Casimir inequalities for the spin-(3/2, ½, ½, 3/2) Heisenberg orthogonal-dimer chain

Each cell n ∈ ℤ has spins aₙ, bₙ, cₙ and dₙ of lengths 3/2, ½, ½ and 3/2 (ħ = 1), and

H = Σₙ [4 (aₙ·bₙ + aₙ·cₙ + bₙ·dₙ + cₙ·dₙ) + bₙ·cₙ + dₙ·aₙ₊₁].

Bound the ground-state energy per cell, e, in exact rationals by adding angular momenta.

Bounds and percentage ranges are rounded outwards (lower ends down, upper ends up), but a fraction's decimal after ≈ is rounded to the nearest. The gap and percentages come from the printed bounds.

Averaged over n, let x = ⟨aₙ·bₙ + aₙ·cₙ + bₙ·dₙ + cₙ·dₙ⟩/4, y = ⟨bₙ·cₙ⟩ and z = ⟨dₙ·aₙ₊₁⟩, so that e = 16x + y + z. A block here is two groups of spins, with one coupling inside each and one between them. The pairs in a group of total length A add up to [A(A + 1) − Σs(s + 1)]/2, and groups of lengths A ≥ B have a scalar product in [−B(A + 1), AB]. A block's lowest level, averaged over its images under the lattice's symmetries, is a linear inequality on the means, and a linear program combines these.

Single bonds give x ≥ −5/4, y ≥ −3/4 and z ≥ −15/4, so e ≥ −20 − 3/4 − 15/4 = −49/2 = −24.5.

Blocks of three spins:
- b₁·(a₁ + d₁) ≥ −½×(3 + 1), so x ≥ −1 (the last optimum had −5/4).
- With b₁ + c₁ of length 0 or 1, 2 a₁·(b₁ + c₁) + 5 b₁·c₁ is at least 0 − 15/4 = −15/4 or −5 + 5/4 = −15/4, so 4x + 5y ≥ −15/4 (was −35/4).
- d₁·(c₁ + a₂) ≥ −3/2×(2 + 1), so x + z ≥ −9/2 (was −5).
Then e = (71/5)x + (1/5)(4x + 5y) + (x + z) ≥ −71/5 − 3/4 − 9/2 = −389/20 = −19.45. An optimal point is x = −1, y = 1/20, z = −7/2.

Blocks of four spins:
- With b₁ + c₁ of length 0 or 1, (a₁ + d₁)·(b₁ + c₁) + 4 b₁·c₁ is at least 0 − 3 = −3 or −4 + 1 = −3, so x + y ≥ −3/4 (was −19/20).
- d₁·(b₁ + c₁ + a₂) ≥ −3/2×(5/2 + 1), so 2x + z ≥ −21/4 (was −11/2).
Then e = 13x + (x + y) + (2x + z) ≥ −13 − 3/4 − 21/4 = −19. An optimal point is x = −1, y = 1/4, z = −13/4. Such blocks of five or six gain nothing in x, y and z alone.

All two-group blocks of up to six among seven consecutive spins (ordered a₁, b₁, c₁, d₁, a₂, …), with 11 unknowns, stay at −19.

From above, take products of blocks in which two groups at full length are coupled to their least total spin. The projection theorem gives the moments, and a bond between blocks has their product. Periods of 1 and 2 cells were searched.
- Single spins, repeated every two cells: point a₁, d₁, b₂, c₂ up and b₁, c₁, a₂, d₂ down. Then x = −3/4, y = 1/4 and z = −9/4, so e ≤ −14.
- Pairs: nothing lower was found.
- Up to five spins, repeated every two cells: couple a₁ + d₁ (spin 3) with b₁ + c₁ (spin 1) to total spin 2, pointing up, so that, for example, ⟨a₁·b₁⟩ = −1, ⟨aᶻ₁⟩ = 4/3 and ⟨bᶻ₁⟩ = −1/3; likewise a₂ + d₂ with b₂ + c₂, pointing down. Then x = −1, y = 1/4 and z = −16/9, so e ≤ −631/36 ≈ −17.5278.

Numerically, weighted clusters of 9 spins certify e ≥ −18.507 (0.2 s for the best cluster tried), and a matrix-product state of bond dimension 32 certifies e ≤ −18.196 (3 s). The gap between the rational bounds −19 and −631/36 is 1.47, about 8.1% of |e| ≈ 18.196. By the numerical bounds, the rational lower bound's own error is 33 to 55% of that gap.

The matrix-product state has x = −0.9855, y = 0.2500 and z = −2.6774 (uncertified). Its excess over −19, which includes its own error, is the sum of each inequality's slack times its multiplier:

inequality | slack | multiplier | product
x ≥ −1 | 0.0145 | 13 | 0.1885
x + y ≥ −3/4 | 0.0145 | 1 | 0.0145
2x + z ≥ −21/4 | 0.6016 | 1 | 0.6016

These products, from the rounded means, add up to 0.8046.

With coupling J on the y and z bonds, e = 16x + Jy + Jz. The inequalities above give:

J | optimal x, y, z | e ≥
0 to 16/3 | −1, 1/4, −13/4 | −16 − 3J
16/3 to 16 | −3/4, 0, −15/4 | −12 − (15/4)J